Sturmian bounds for LiH₇⁹⁺ as a centred hexagonal pyramid

Nucleus 1 (charge 1) is at (0,0,0); nuclei 2–7 (charge 1) are at height z = 0, 1.2 from the z axis, at azimuths 0°, 60°, …, 300°; nucleus 8 (charge 3) is at (0,0,0.72). They are held fixed. An electron in ℝ³, at distances r₁, …, r₈ from them, has H = −½Δ − 1/r₁ − … − 1/r₇ − 3/r₈ in atomic units. We enclose its ground energy E.

Bounds are rounded outwards (lower ones down, upper ones up), and the ratios Mv/v up for E's lower bound and down for its upper one. Gaps and percentages of −E come from the printed bounds.

The point group C₆v makes the sites within {2–7} equivalent. The table gives the distances Rᵢⱼ, the potential of the other charges Zⱼ, and ⟨H⟩ (rounded up) in each nucleus's own 1s orbital. Distances, overlaps and matrices are shown rounded, but used unrounded.
site | to 1 | to 2 | to 3 | to 4 | to 5 | to 6 | to 7 | to 8 | Σ Zⱼ/Rᵢⱼ | 1s energy
1 | 0 | 1.2 | 1.2 | 1.2 | 1.2 | 1.2 | 1.2 | 0.72 | 9.17 | −6.97
2 | 1.2 | 0 | 1.2 | 2.08 | 2.4 | 2.08 | 1.2 | 1.40 | 6.02 | −5.65
8 | 0.72 | 1.40 | 1.40 | 1.40 | 1.40 | 1.40 | 1.40 | 0 | 5.68 | −10.1
Site 8 gives E ≤ −10.1, and merging all 10 units of charge gives E ≥ −50.

In the inner product of −½Δ + k²/2, k/rᵢ = Σₙ Pᵢₙ/n, where Pᵢₙ projects on the n² Sturmians of shell n about site i (hydrogen orbitals, all with exponent k). So H ≥ −k²/2 exactly when K = Σ ZᵢPᵢₙ/n is at most k (Birman–Schwinger). Past shell N, replacing 1/n by 1/(N+1) raises K and gives a lower bound on E, while replacing it by 0 gives an upper bound. As Σₙ Pᵢₙ = 1, either leaves a finite matrix.

For N = 1, K ≤ 5 + ½Σ ZᵢPᵢ₁, and that sum's nonzero eigenvalues are those of Mᵢⱼ = S(Rᵢⱼ)Zⱼ, with the overlap S(R) = (1+kR)e^(−kR). For a positive v, the top one lies between the least and greatest (Mv)ᵢ/vᵢ (Collatz–Wielandt). At k = 6.6, S(0.72) = 0.050, S(1.2) = 0.0032, S(1.40) = 0.0010 and the rest are under 0.0005. Here are M, with its columns summed over equivalent sites, and a v:
M | 1 | 2–7 | 8 | v | Mv/v
1 | 1 | 0.019 | 0.149 | 1 | 1.169
2 | 0.003 | 1.007 | 0.003 | 1 | 1.013
8 | 0.050 | 0.006 | 3 | 1 | 3.056
So K ≤ 5 + 3.056/2 ≤ 6.6, and E ≥ −21.78.
For the upper bound, K ≥ Σ ZᵢPᵢ₁. At k = 3.15, S(0.72) = 0.338, S(1.2) = 0.109, S(1.40) = 0.066, S(2.08) = 0.011 and S(2.4) = 0.0045. Here are M, with its columns summed over equivalent sites, and a v:
M | 1 | 2–7 | 8 | v | Mv/v
1 | 1 | 0.655 | 1.015 | 4 | 3.193
2 | 0.109 | 1.244 | 0.198 | 1 | 3.261
8 | 0.338 | 0.395 | 3 | 8 | 3.218
So K reaches 3.193 ≥ 3.15, and E ≤ −4.96125.

More shells, with k tuned, give these bounds in interval arithmetic. Only functions invariant under C₆v are needed, as the ground state is positive.
N | functions | tail 10/(N+1) | lower | upper | gap/(−E) | time
1 | 3 | 5 | −21.2 | −5.1 | 156% | 40 ms
2 | 10 | 10/3 | −14.4 | −6.5 | 76% | 30 ms
3 | 22 | 5/2 | −11.9 | −8.0 | 38% | 30 ms
4 | 40 | 2 | −11.0 | −9.2 | 17% | 40 ms
6 | 98 | 10/7 | −10.54 | −10.07 | 4.5% | 50 ms
8 | 198 | 10/9 | −10.43 | −10.22 | 2.0% | 90 ms
12 | 562 | 10/13 | −10.375 | −10.303 | 0.70% | 0.5 s
16 | 1218 | 10/17 | −10.360 | −10.325 | 0.34% | 2.8 s
19 | 1950 | 1/2 | −10.356 | −10.333 | 0.22% | 6.9 s
From N = 12 to 19 the gap falls like N^−2.5. The upper bound passes site 8's −10.1 by N = 8. An uncertified Ritz calculation in 353 Gaussians gives −10.346.

A cut only misprices the weight beyond it. Here, uncertified, are the N = 19 trial state's weights ⟨Pᵢₙ⟩ in percent, the Gaussians' ⟨1/rᵢ⟩ = −∂E/∂Zᵢ, and the same derivative of the N = 2 lower bound.
site | n=1 | 2 | 3 | 4 | 5 | 6 | n>6 | ⟨1/rᵢ⟩ | at N=2
1 | 17.5 | 39.3 | 28.2 | 5.7 | 3.5 | 1.5 | 4.3 | 1.59 | 1.94
2 | 0.4 | 3.7 | 16.1 | 31.3 | 23.9 | 8.0 | 16.6 | 0.752 | 1.74
8 | 78.5 | 18.1 | 3.1 | 0.2 | <0.1 | <0.1 | 0.1 | 2.88 | 5.19
So ⟨−½Δ⟩ ≈ −10.35 + 1.59 + 6×0.752 + 3×2.88 ≈ 4.4. Cutting only some sites from 12 shells to 2 drops the lower bound from −10.38 to −13.97 for {2–7} (35% of −E), −10.47 for {1} (0.87%) and −10.38 for {8} (the same to these digits).

Taking one nucleus away, with the others fixed, releases its repulsion less the rise in E:
removed | N | new E | repulsion lost | net energy released
1 | 16 | [−8.865, −8.826] | [9.166, 9.167] | [7.636, 7.699]
2 | 9 | [−9.66, −9.52] | [6.022, 6.023] | [5.18, 5.35]
8 | 16 | [−5.2233, −5.2215] | [17.029, 17.030] | [11.894, 11.921]
Losing nucleus 8 provably releases most among these.